Bosons with frustrated hopping on the maple-leaf lattice at fixed chemical potential: moment bootstrap

Each site of the infinite maple-leaf lattice (the 3.3.3.3.6 tiling, whose bonds form disjoint hexagons, disjoint triangles and dimers) holds any number of bosons, n = b†b. A site has 2 hexagon bonds, 2 triangle bonds and 1 dimer bond.
H = Σ_hexagon (b_i†b_j + h.c.) + 3 Σ_triangle (b_i†b_j + h.c.) + ½ Σ_dimer (b_i†b_j + h.c.) + 4 Σ n_i(n_i − 1) − 10 Σ n_i.
Bound e, the lowest energy per site over all particle numbers.

Bounds and proved ranges are rounded outwards (lower ends down, upper ends up). Gaps come from the rounded bounds.

For a first lower bound, dropping (b_i + b_j)†(b_i + b_j) ≥ 0 from every bond leaves 4n(n − 1) − (37/2)n on each site. For n = 0, 1, 2, … this convex function starts 0, −37/2, −29, −63/2, −26, −25/2, so e ≥ −63/2.

Trial states give the upper bounds −16.66 from a mean-field product with ⟨n⟩ = 2.08 to 2.18 and |⟨b⟩| = 1.30 to 1.36; −16.99 from a product of clusters of 3 sites.

The bootstrap works with the moments of a large periodic lattice's ground state, which stays a ground state when averaged over the space group, complex conjugation and the global phase. Let 1 be a neighbour of site 0 across a hexagon bond, 2 be a neighbour across a triangle bond and 3 be a neighbour across a dimer bond, and average over the choices. Then
e = −10⟨n⟩ + 4⟨b†²b²⟩ + 2⟨b₀†b₁⟩ + 6⟨b₀†b₂⟩ + ½⟨b₀†b₃⟩.
Minimizing this under constraints that the ground state obeys gives a lower bound. For any operators O, the matrix ⟨O†O′⟩ is positive (positivity), and ⟨[H, O]⟩ = 0 (stationarity). As no O can lower the energy, the matrix G(O, O′) = ½⟨O†[H, O′] + O′†[H, O]⟩ is positive too (stability). For example,
G(b, b) = 10⟨n⟩ − 8⟨b†²b²⟩ − 2⟨b₀†b₁⟩ − 6⟨b₀†b₂⟩ − ½⟨b₀†b₃⟩
G(b†, b†) = −10 + 6⟨n⟩ + 8⟨b†²b²⟩ + 2⟨b₀†b₁⟩ + 6⟨b₀†b₂⟩ + ½⟨b₀†b₃⟩
G(n, n) = −2⟨b₀†b₁⟩ − 6⟨b₀†b₂⟩ − ½⟨b₀†b₃⟩
G(b², b²) = 12⟨b†²b²⟩ − 16⟨b†³b³⟩ − 4⟨b₀†²b₀b₁⟩ − 12⟨b₀†²b₀b₂⟩ − ⟨b₀†²b₀b₃⟩
G(b†b², b†b²) = 2⟨b†²b²⟩ − 14⟨b†³b³⟩ − 8⟨b†⁴b⁴⟩ − 4⟨b₀†²b₀b₁⟩ − 12⟨b₀†²b₀b₂⟩ − ⟨b₀†²b₀b₃⟩ − 2⟨b₀†³b₀²b₁⟩ − 6⟨b₀†³b₀²b₂⟩ − ½⟨b₀†³b₀²b₃⟩
G(b†², b†²) = −24 + 48⟨n⟩ + 84⟨b†²b²⟩ + 16⟨b†³b³⟩ + 8⟨b₀†b₁⟩ + 24⟨b₀†b₂⟩ + 2⟨b₀†b₃⟩ + 4⟨b₀†²b₀b₁⟩ + 12⟨b₀†²b₀b₂⟩ + ⟨b₀†²b₀b₃⟩
G(b, b†b²) = 2⟨b†²b²⟩ − 8⟨b†³b³⟩ − 2⟨b₀†²b₀b₁⟩ − 6⟨b₀†²b₀b₂⟩ − ½⟨b₀†²b₀b₃⟩

The first rung is positivity for the operators 1, b₀², b₀³, and b, b† and n on site 0 and its 5 neighbours. Later rungs add stationarity and stability, which grow with the moments in use, and these groups of operators with their adjoints (not counting any that the first rung has):
hops (10 operators): b_i†b_j, n_j on bonds at site 0
far (48 operators): b within three steps
cubics (52 operators): b_i, n_i b_i, n_i b_j, b_i†b_j² on the hops' bonds
pairs (21 operators): b_i², b_i b_j there
quartics (31 operators): b_i†²b_i², b_i†²b_i b_j, n_i n_j there
integers: ⟨O†(n₀ − m)(n₀ − m − 1)O′⟩ is positive, for m = 0…3 and O of degree 2 or less
Each dual certificate is checked in interval arithmetic. Its residual is controlled by a priori bounds ⟨b†ᵏbᵏ⟩ ≤ 3.4, 7.7, 16, 28, … for k = 1, 2, …, which follow from G(bᵏ, bᵏ) ≥ 0.

Each row keeps the earlier constraints. Where there was a choice, the first column shows the gap that each candidate would leave, and the best was taken. Gaps to −16.99 are relative to the size of the best trial state's hopping energy, which is 7.71.
gap if added | added | moments | largest matrix | e ≥ | gap | seconds (other candidates excluded)
– | first rung | 19 | 7 | −22.10 | 66% | 0.02
– | stationarity and stability | 42 | 7 | −22.10 | 66% | 0.04
hops 31%, far 66%, cubics 40%, pairs 66%, quartics 54%, integers 60% | hops | 113 | 17 | −19.40 | 31% | 0.06
far 31%, cubics 26%, pairs 29%, quartics 24%, integers 29% | quartics | 843 | 48 | −18.84 | 24% | 1
far 24%, cubics 22%, pairs 24%, integers 24% | cubics | 2227 | 48 | −18.71 | 22% | 13
far 20%, pairs 22%, integers 22% | far | 4377 | 56 | −18.52 | 20% | 60
pairs 20%, integers 20% | pairs | 4377 | 56 | −18.52 | 20% | 68
– | integers | 4377 | 56 | −18.51 | 20% | 76
The last rung has 578 stationarity equations. Its gap is 29% without stability, 26%* without quartics, 24% without cubics, 23% without hops, 22% without far and still 20% without any one of stationarity, integers or pairs. An asterisk means that the solver stalled short of the optimum, and the entry is the best that was certified with those constraints or some of them.

Some optimal moments of the first and last rungs follow. They are uncertified, and quantities at an optimum use their unrounded values. Extremizing a moment on the last rung, with the energy held below the best trial state's, proves a range for it. A dash marks a first-rung moment that isn't in e, or a range that wasn't calculated.
moment | first rung | last rung | proved range
⟨n⟩ | 2.35 | 2.21 | 1.83 to 2.44
⟨b†²b²⟩ | 3.17 | 3.24 | 1.93 to 3.94
⟨b₀†b₁⟩ | −2.28 | −1.72 | −1.99 to −0.34
⟨b₀†b₂⟩ | −1.175 | −1.016 | –
⟨b₀†b₃⟩ | 0.652 | 0.404 | –
⟨n₀n₁⟩ | – | 4.786 | –
⟨b†³b³⟩ | – | 2.684 | –
At the last optimum, G(b, b†b²)² ≤ G(b, b) G(b†b², b†b²) reads 1.52² ≤ 5.54 × 10.0. The bounds leave open whether the density is exactly 2. In all, −18.51 ≤ e ≤ −16.99. Fitted to the last rung's moments, the operator A ≈ b₀ + 0.72n₀b₀ + 0.27 Σ_hexagon b_j + 1.41 Σ_triangle b_j + 0.24 Σ_dimer b_j − 0.0008n₀ Σ_hexagon b_j − 0.19n₀ Σ_triangle b_j − 0.018n₀ Σ_dimer b_j + 0.072 Σ_hexagon n_j b_j + 0.29 Σ_triangle n_j b_j + 0.014 Σ_dimer n_j b_j has ⟨A†A⟩ = 0.0054 before rounding, against 2.2 for its first term alone, so its square is a nearly tight constraint.

With stationarity, stability, hops, quartics and cubics added, at other chemical potentials:
coefficient of Σ n | e ≥ | trial state's e | ⟨n⟩
−6 | −10.86 | −9.46 | 1.28 to 1.95
−8 | −14.53 | −12.97 | 1.54 to 2.21
−12 | −23.41 | −21.52 | 2.06 to 2.71
−14 | −28.61 | −26.57 | 2.32 to 2.96